Bounds on the charge gap of an 11-site piece of the triangular lattice in the Hubbard model

The sites, with one orbital each, lie on a triangular grid:

           1
 2   3   4   5
   6       7   8   9
                10  11

The 16 nearest-neighbour bonds are 2–3–4–5, 7–8–9–10–11, 1–4, 1–5, 2–6, 3–6, 4–7, 5–7, 5–8, 8–10 and 9–11. The Hamiltonian is H = −t Σ hᵢⱼ + U Σ nᵢ↑nᵢ↓, where hᵢⱼ = Σσ (c†ᵢσ cⱼσ + h.c.) hops along a bond. Here t = 1 and U = 2, so energies are in units of t.

E(N) is the lowest energy of this finite lattice model with N electrons and any spin. We bound Δ = E(12) + E(10) − 2E(11).

Bounds are rounded outwards (lower ones down, upper ones up). Differences and percentages come from the printed numbers.

The one-electron levels are −3.2385, −2.4096, −1.9311, −0.5025, 0.2434, 0.6760, 1 (twice), 1.3149, 1.7263 and 2.1211, so 11 free electrons leave an open shell, with one in the orbital at 0.6760. Site by site, the frontier orbital is (0.04, −0.24, 0.40, 0.21, −0.23, −0.24, −0.35, 0.26, 0.20, 0.20, −0.60) at 0.6760.

energy | N = 10 | N = 11 | N = 12 | second difference
free electrons | −15.6766 | −15.0006 | −14.3246 | 0.0000
least interaction energy | 0 | 0 | 2 | 2
best determinant found (upper bounds) | −10.944 | −9.469 | −7.801 | 0.193
Lanczos vector (upper bounds) | −11.573 | −10.103 | −8.376 | 0.257

The Lanczos vectors have spins 0, 1/2 and 1. To prove Δ > 0, lower bounds on E(10) and E(12) must add up to more than 2×(−10.103) = −20.206. For each N we minimize ⟨H⟩ over moments for which ⟨A†B⟩ is a positive semidefinite matrix and ⟨A†(Σnᵢ − N)⟩ = 0, averaging over the four permutations of the sites that preserve H, and verify the dual solution in interval arithmetic. For N = 11 every multiplet has a member with total Sᶻ = ½, so that is fixed too. Rung 0 draws A and B from 1, cᵢσ, nᵢ, nᵢ↑nᵢ↓, cᵢ↑cᵢ↓ and the spins Sᵢ, and each later rung adds a family, all together with adjoints, spin-rotated images and i ↔ j.

rung | added | most moments | seconds | E(10) ≥ | E(11) ≥ | E(12) ≥ | Δ ≥ | Δ ≤
0 | – | 515 | 0.3 | −15.434 | −14.436 | −12.013 | −7.241 | 8.923
1 | nᵢ↓cᵢ↑ on the 11 sites | 739 | 0.5 | −12.427 | −11.107 | −9.468 | −1.689 | 2.265
2 | Sᶻᵢcⱼ↑ + S⁻ᵢcⱼ↓ on the 16 bonds | 1984 | 4.8 | −11.838 | −10.383 | −8.731 | −0.363 | 0.817
3 | Sᶻᵢcₖ↑ + S⁻ᵢcₖ↓ on the 13 pairs i, k two bonds apart | 3805 | 24 | −11.730 | −10.283 | −8.636 | −0.160 | 0.617

No rung decides the sign of Δ, which the trial states put at 0.257. The last brackets on the three energies are 0.157, 0.180 and 0.260 wide, which makes that on Δ 0.777 wide, or 302% of the trial states' |Δ|.

Rung 2 gives these bounds when it is told less about the sector.

rung 2 with | E(10) ≥ | E(11) ≥ | E(12) ≥ | Δ ≥ | Δ ≤
no condition on Sᶻ | −11.838 | −10.415 | −8.731 | −0.363 | 0.881
only ⟨Σnᵢ⟩ = N | −11.838 | −10.415 | −8.731 | −0.363 | 0.881

These are some of the last rung's uncertified moments, with the symmetry-averaged trial states' in brackets.

moment | N = 10 | N = 11 | N = 12
⟨n₁⟩ | 1.123 (1.182) | 1.176 (1.221) | 1.220 (1.227)
⟨n₂⟩ | 0.845 (0.837) | 0.912 (0.902) | 1.024 (0.908)
⟨n₃⟩ | 0.960 (0.954) | 1.054 (1.094) | 1.108 (1.115)
⟨n₄⟩ | 1.020 (1.040) | 1.080 (1.118) | 1.122 (1.122)
⟨n₅⟩ | 0.902 (0.916) | 0.952 (0.975) | 0.985 (0.977)
⟨n₇⟩ | 1.009 (1.035) | 1.083 (1.124) | 1.150 (1.151)
⟨n₈⟩ | 0.990 (0.991) | 1.025 (1.018) | 1.082 (1.066)
Σ⟨nᵢ↑nᵢ↓⟩ | 1.558 (1.706) | 1.868 (2.044) | 2.286 (2.463)

Around other electron numbers, rung 2 gives:

N | E(N) ≥ | E(N) ≤ | Δ ≥ | trial Δ | Δ ≤
7 | −13.958 | −13.893 | – | – | –
8 | −13.850 | −13.740 | 0.565 | 0.827 | 1.047
9 | −12.957 | −12.760 | −0.168 | 0.207 | 0.601
10 | −11.838 | −11.573 | −0.194 | 0.283 | 0.813
11 | −10.383 | −10.103 | −0.363 | 0.257 | 0.817
12 | −8.731 | −8.376 | −0.417 | 0.205 | 0.915
13 | −6.786 | −6.444 | −0.405 | 0.134 | 0.818
14 | −4.562 | −4.378 | −0.007 | 0.581 | 0.949
15 | −1.977 | −1.731 | – | – | –